Pairing of 18 active spin-½ atoms in shells of a circular trap: quasi-spin bounds

The model keeps six levels at ε = 0, 1, 2, 3, 4, 5 (in model units), with room for Ω = 1, 2, 3, 4, 5, 6 time-reversed pairs. All 18 spin-½ atoms are paired (seniority 0). With p_j pairs in level j, and S₊ = Σ S_j₊ creating a pair in any state,
H = 2 p₂ + 4 p₃ + 6 p₄ + 8 p₅ + 10 p₆ − G S₊S₋, G = 0.4.
Bound the lowest energy E in this sector.

Bounds are rounded outwards (lower ones down, upper ones up), and the terms that go into them to the safe side. Gaps come from the printed numbers, unless stated otherwise.

The levels are quasi-spins 1/2, 1, 3/2, 2, 5/2, 3, with S_j₊S_j₋ = p_j(Ω_j − p_j + 1). The Fermi sea p = (1, 2, 3, 3, 0, 0) gives E ≤ 34 − 0.4·(1·1 + 2·1 + 3·1 + 3·2) = 29.2. The total quasi-spin is ≤ 21/2, so its Casimir gives S₊S₋ ≤ 9·13 = 117 and E ≥ 34 − 0.4·117 = −12.8. The state φ that attains 117 fills each level to 3/7, and has energy (3/7)·140 − 46.8 ≤ 13.20.

Cauchy–Schwarz. Here the hole ordering S₊S₋ = S₋S₊ − 3 does better. With weights w = 0.06, 0.11, 0.14, 0.19, 0.24, 0.26 of sum 1, S₋S₊ ≤ Σ S_j₋S_j₊/w_j, so H ≥ Σ f_j(p_j) + 1.2 with convex f_j:
f₁ = −(0.4/0.06)(p + 1)(1 − p), increments 6.67
f₂ = 2 p − (0.4/0.11)(p + 1)(2 − p), increments 2.00, 9.27
f₃ = 4 p − (0.4/0.14)(p + 1)(3 − p), increments 1.14, 6.86, 12.57
f₄ = 6 p − (0.4/0.19)(p + 1)(4 − p), increments 1.79, 6.00, 10.21, 14.42
f₅ = 8 p − (0.4/0.24)(p + 1)(5 − p), increments 3.00, 6.33, 9.67, 13.00, 16.33
f₆ = 10 p − (0.4/0.26)(p + 1)(6 − p), increments 3.85, 6.92, 10.00, 13.08, 16.15, 19.23
The 9 smallest increments end at 6.86 (next: 6.92) and give p = (1, 1, 2, 2, 2, 1), so E ≥ 0 − 5.273 − 0.572 − 0.632 + 1 − 5.385 + 1.2 ≥ −9.67.

Schur complement. The state φ draws 9 of 21 places without replacement, so its energy variance is (9·12/20)·[1120/21 − (140/21)²] ≤ 48. Orthogonal to φ the quasi-spin is ≤ 19/2, so S₊S₋ ≤ 8·12 and H ≥ 34 − 0.4·96 = −4.4. The lower root of (13.2 − E)(−4.4 − E) = 48 gives E ≥ −6.80.

Two-level pieces. Write H as a sum of five pieces, each with one step of the spectrum and a share of G, so that E is at least the sum of their minima. With q pairs above level k, a piece is tridiagonal in q, for two quasi-spins that Perron–Frobenius makes maximal.
k | piece | quasi-spins | q | lowest ≥
1 | 2 q − 0.004 S₊S₋ | 1/2, 10 | 8 to 9 | 15.579
2 | 2 q − 0.068 S₊S₋ | 3/2, 9 | 6 to 9 | 5.828
3 | 2 q − 0.112 S₊S₋ | 3, 15/2 | 3 to 9 | −2.157
4 | 2 q − 0.12 S₊S₋ | 5, 11/2 | 0 to 9 | −6.760
5 | 2 q − 0.096 S₊S₋ | 15/2, 3 | 0 to 6 | −8.008
Piece 1 has diagonal (15.58, 17.568) and off-diagonal −0.004·(√108). Shifted by −15.579, its pivots are 0.00100, 0.26 > 0.
Piece 2 has diagonal (6.492, 8.016, 9.812, 11.88) and off-diagonal −0.068·(√252, √352, √270). Shifted by −5.828, its pivots are 0.664, 0.433, 0.226, 0.53 > 0.
Piece 3 has diagonal (0.96, 1.504, 2.496, 3.936, 5.824, 8.16, 10.944) and off-diagonal −0.112·(√288, √550, √720, √756, √640, √378). Shifted by 2.157, its pivots are 3.12, 2.50, 1.90, 1.33, 0.841, 0.772, 7.0 > 0.
Summing all five, E ≥ 4.48.

Barta. No off-diagonal element of H is positive, so E is at least the least local energy Hψ/ψ of any ψ > 0. With the amplitude Π x_j^p_j on each placement of the 9 pairs, Hψ/ψ = Σ 2ε_j p_j − G[9 + (Σ p_j/x_j)(Σ (Ω_j − p_j) x_j)]. For x = 1, 0.915, 0.798, 0.613, 0.464, 0.391, the five lowest of the 531 fillings p and the highest are
(0, 0, 0, 0, 5, 4): 80 − 0.4·(9 + 21.0061·8.458) ≥ 5.33
(0, 0, 0, 0, 3, 6): 84 − 0.4·(9 + 21.811·8.604) ≥ 5.33
(1, 0, 0, 0, 5, 3): 70 − 0.4·(9 + 19.449·7.849) ≥ 5.33
(0, 0, 0, 0, 4, 5): 82 − 0.4·(9 + 21.409·8.531) ≥ 5.34
(1, 2, 0, 1, 5, 0): 50 − 0.4·(9 + 15.593·6.579) ≥ 5.36
(0, 0, 3, 3, 0, 3): 60 − 0.4·(9 + 16.326·6.936) ≥ 11.10
So E ≥ 5.33.

The projected BCS state (S₁₊ + 0.81 S₂₊ + 0.64 S₃₊ + 0.49 S₄₊ + 0.38 S₅₊ + 0.3 S₆₊)⁹|0⟩/9! has a squared norm of about 0.760, the t⁹ coefficient of (1 + t) (1 + 0.6561 t)² (1 + 0.4096 t)³ (1 + 0.2401 t)⁴ (1 + 0.1444 t)⁵ (1 + 0.09 t)⁶. It has ⟨p⟩ ≈ 0.795, 1.43, 1.81, 1.86, 1.68, 1.42 and, from unrounded values, Σ 2ε_j⟨p_j⟩ ≤ 48.9192 and ⟨S₊S₋⟩ ≥ 103.35037, so E ≤ 48.9192 − 0.4·103.35037 ≤ 7.5791. Barta's least and greatest local energies Hψ/ψ for a converged ψ > 0 (531 components, 30 ms) give 7.5703 ≤ E ≤ 7.5704, with ⟨p⟩ ≈ 0.794, 1.42, 1.80, 1.86, 1.69, 1.44. That upper bound is a gain of 21.6296 on the sea, of which this projected state misses 0.040%.

The column G = 0.4 gives the gap from each lower bound above to 7.5704, as a share of that gain. The other two use their own gains, and retuned, unrounded bounds.
method | G = 0.1 | G = 0.4 | G = 1.6 | time
Casimir | 1162% | 94% | 17% | <1 ms
Cauchy–Schwarz | 356% | 80% | 49% | 70 ms
Schur | 1133% | 66% | 1.9% | <1 ms
two-level pieces | 226% | 14% | 0.74% | 0.1 s
Barta | 175% | 10% | 0.49% | 60 ms